Extinction rate of a population with one-way infection, erosion and death by isolation

Each site of an infinite chain is empty (0) or holds a particle (1). Strings of adjacent sites change as follows:
1 → 0 at rate 1
10 → 11 at rate 1.5
10 → 00 and 01 → 00 at rate 0.75 each
010 → 000 at rate 1
Bound the gap α above the empty state: the supremum of the rates at which the mean particle number decays exponentially from every finite start.

Bounds are rounded outwards (lower ones down, upper ones up). Percentages come from the printed bounds.

Let [w] count the occurrences of a pattern w, with * for any site, and let a prime denote the expected rate of change. Empty sites can be eliminated, as in [10] = [1] − [11]. Then
[1]′ = −2[1] + 2[11] − [111]
[11]′ = 1.5[1] − 5[11] + 1.5[1*1]
[1*1]′ = 1.5[11] − 7[1*1] + 2[111] + 1.5[1**1] + 1.75[1*11] + 0.25[11*1] − 2[1111]
[111]′ = 1.5[11] + 1.5[1*1] − 7.5[111] + 1.5[1*11]

Lower bounds. These equations need not close. It is enough to find a combination F, at least a multiple of the particle number, with F′ ≤ −γF in every finite configuration; then α ≥ γ.
- F = [1] has F′ = −2[1] + 2[11] − [111]. On the configurations 1, 11, 101, 111, 1001, 1011, 1101, 1111, −F′/F is 2.00, 1.00, 2.00, 1.00, 2.00, 1.33, 1.33, 1.00. In general −F′ − F = [010] ≥ 0, so α ≥ 1.
- F = 20[1] + 9[11] + 2[1*1] − 3[111] = 20[1] + 8[11] + [011] + 2[101] has F′ = −26.5[1] − 6.5[11] − 5[1*1] + 6.5[111] + 3[1**1] − [1*11] + 0.5[11*1] − 4[1111]. On the configurations 1, 11, 101, 111, 1001, 1011, 1101, 1111, −F′/F is 1.33, 1.21, 1.38, 1.18, 1.25, 1.25, 1.23, 1.18. In general −F′ − 1.14F = 0.22[01] + 0.48[010] + 0.22[101] + 3[0001] + 3.5[0101] + 0.42[0110] + 2[1010] + 1.08[1111] ≥ 0, so α ≥ 1.14.

Upper bounds. Ending the process once its particles span more than 3 sites only speeds the decay. The shapes 1, 11, 101, 111 then have the generator G = [[−5,1.5,0,0], [3.5,−5,0,1.5], [7,0,−10,1.5], [0,3.5,1,−6]]. The vector f = (21, 44, 26, 43) has −Gf = (39, 82, 48.5, 78) ≤ 1.87f, so α ≤ 1.87. Widths 2, 4, 6, 9, 12 with f optimized give 2.71, 1.51, 1.277, 1.2234, 1.2188 (the last in 4 s).

An F with F′ ≥ −γF likewise gives α ≤ γ. Linear programs over the patterns up to each length, verified in integers, give:
length | α ≥ | α ≤ | seconds
1 | 1.00 | 2.00 | 0.2
2 | 1.00 | 1.314 | 0.2
3 | 1.148 | 1.229 | 0.2
4 | 1.184 | 1.2196 | 0.2
5 | 1.200 | 1.2187 | 0.4
6 | 1.2097 | 1.2185 | 0.8
8 | 1.2167 | 1.2184 | 14

So 1.2167 ≤ α ≤ 1.2184, a width of 0.14% of the upper bound. Counts of single sites reach 82% of the upper bound.